Anisotropic chiral Rabi model: lowest level of a sector

A doublet (σz = ±1, σ₊ = σ₋† = |↑⟩⟨↓|) couples to untruncated oscillators a and b. In units of a's quantum,
H = a†a + 2b†b + 1.5(aσ₊ + a†σ₋) + 0.6(b†σ₊ + bσ₋).
Enclose the lowest energy E among the states that H connects to |0,0,↓⟩ (no quanta in a, none in b).

Bounds are rounded outwards (lower ones down, upper ones up). Gaps, misses and percentage errors come from the printed numbers.

aσ₊ annihilates |0,0,↓⟩, and b†σ₊ and a†σ₋ alternately generate |0,0,↓⟩, |0,1,↑⟩, |1,1,↓⟩, |1,2,↑⟩, |2,2,↓⟩, …. In this chain d(n) = ⟨n|H|n⟩ and β(n) = ⟨n−1|H|n⟩², counting sites from 0.
|j,j,↓⟩: d(2j) = j + 2j = 3j, β(2j) = 2.25j.
|j,j+1,↑⟩: d(2j+1) = j + 2(j+1) = 3j + 2, β(2j+1) = 0.36(j+1).
Thus d = 0, 2, 3, 5, 6, 8, 9, 11, … and β = 0, 0.36, 2.25, 0.72, 4.5, 1.08, 6.75, 1.44, ….

For any weight q > 0, a link can lower the energy by at most qψ(n)² + (β/q)ψ(n−1)², by a completed square. So H ≥ diag R, with R(n) = d(n) − q(n) − β(n+1)/q(n+1) and q(0) = 0. The weights q(2j) = 3j and q(2j+1) = 1.5(j+1) give
R(2j) = 3j − 3j − 0.24 = −0.24,
R(2j+1) = 3j + 2 − 1.5(j+1) − 0.75 = 1.5j − 0.25.
So R = −0.24, −0.25, −0.24, 1.25, −0.24, … and E ≥ R(1) = −0.25.

Now keep sites 0 to 4 exact. For the tail, q(2j) = 2j and q(2j+1) = 2(j+1) give
R(2j) = 3j − 2j − 0.18 = j − 0.18,
R(2j+1) = 3j + 2 − 2(j+1) − 1.125 = j − 1.125.
Beyond site 4, R(n) ≥ R(5) = 0.875 ≥ x = −0.2389, so there the pivots of H − x, eliminated inwards by p(n) = d(n) − x − β(n+1)/p(n+1), are at least q(n). From q(5) = 6, rounding down:
p(4): 6.2389 − 1.08/6 → 6.0589
p(3): 5.2389 − 4.5/6.0589 → 4.4961
p(2): 3.2389 − 0.72/4.4961 → 3.0787
p(1): 2.2389 − 2.25/3.0787 → 1.508
p(0): 0.2389 − 0.36/1.508 → 0.0001
All are positive, so E ≥ −0.2389. The state ψ = (200, −80, 39, −7, 2) has Σψ² = 47974 and Σdψ² = 12800 + 4563 + 245 + 24 = 17632, and the links subtract 2(16000√0.36 + 3120√2.25 + 273√0.72 + 14√4.5) ≥ 29082.6, so ⟨H⟩ ≤ (17632 − 29082.6)/47974 ≤ −0.2386.

The coupling lowers the level by S = d(0) − E ≈ 0.239. Each row is a separate certificate, whose pivots keep more digits than the worked ones.
last site kept | lower (pivots) | upper (chain cut there) | gap/S | time
1 | −0.31 | −0.16 | 0.63 | 4 ms
2 | −0.2394 | −0.2340 | 0.023 | 3 ms
3 | −0.2393 | −0.2380 | 0.0054 | 3 ms
4 | −0.238744 | −0.238719 | 1.0e-4 | 3 ms
5 | −0.2387400 | −0.2387371 | 1.2e-5 | 4 ms
6 | −0.238738913 | −0.238738875 | 1.6e-7 | 3 ms

The bound −0.25 misses by 4.7% of S, of which 91.9% is ⟨R⟩ − R(1) and 8.1% the dropped squares. Uncertified, ⟨a†a⟩ ≈ 0.0328, ⟨b†b⟩ ≈ 0.166 and ⟨σz⟩ ≈ −0.733.

Second-order perturbation theory about site 0 gives 0 − 0.36/2 ≈ −0.1800, which is too high by 25% of S. Fourth order adds (0.36/2²)(0.36/2 − 2.25/3) ≈ −0.0513, and the sum, −0.2313, is too high by 3.1% of S.

With the couplings scaled by λ, new round weights, and the miss and S taken from each row's upper bound:
λ | bound from the least R | E | its miss/S
0.25 | −0.01500 | [−0.01146, −0.01145] | 31%
0.5 | −0.05625 | [−0.04835, −0.04834] | 16%
1.5 | −0.925 | [−0.697, −0.696] | 33%
2 | −1.800 | [−1.443, −1.442] | 25%
3 | −5.38 | [−3.46, −3.45] | 56%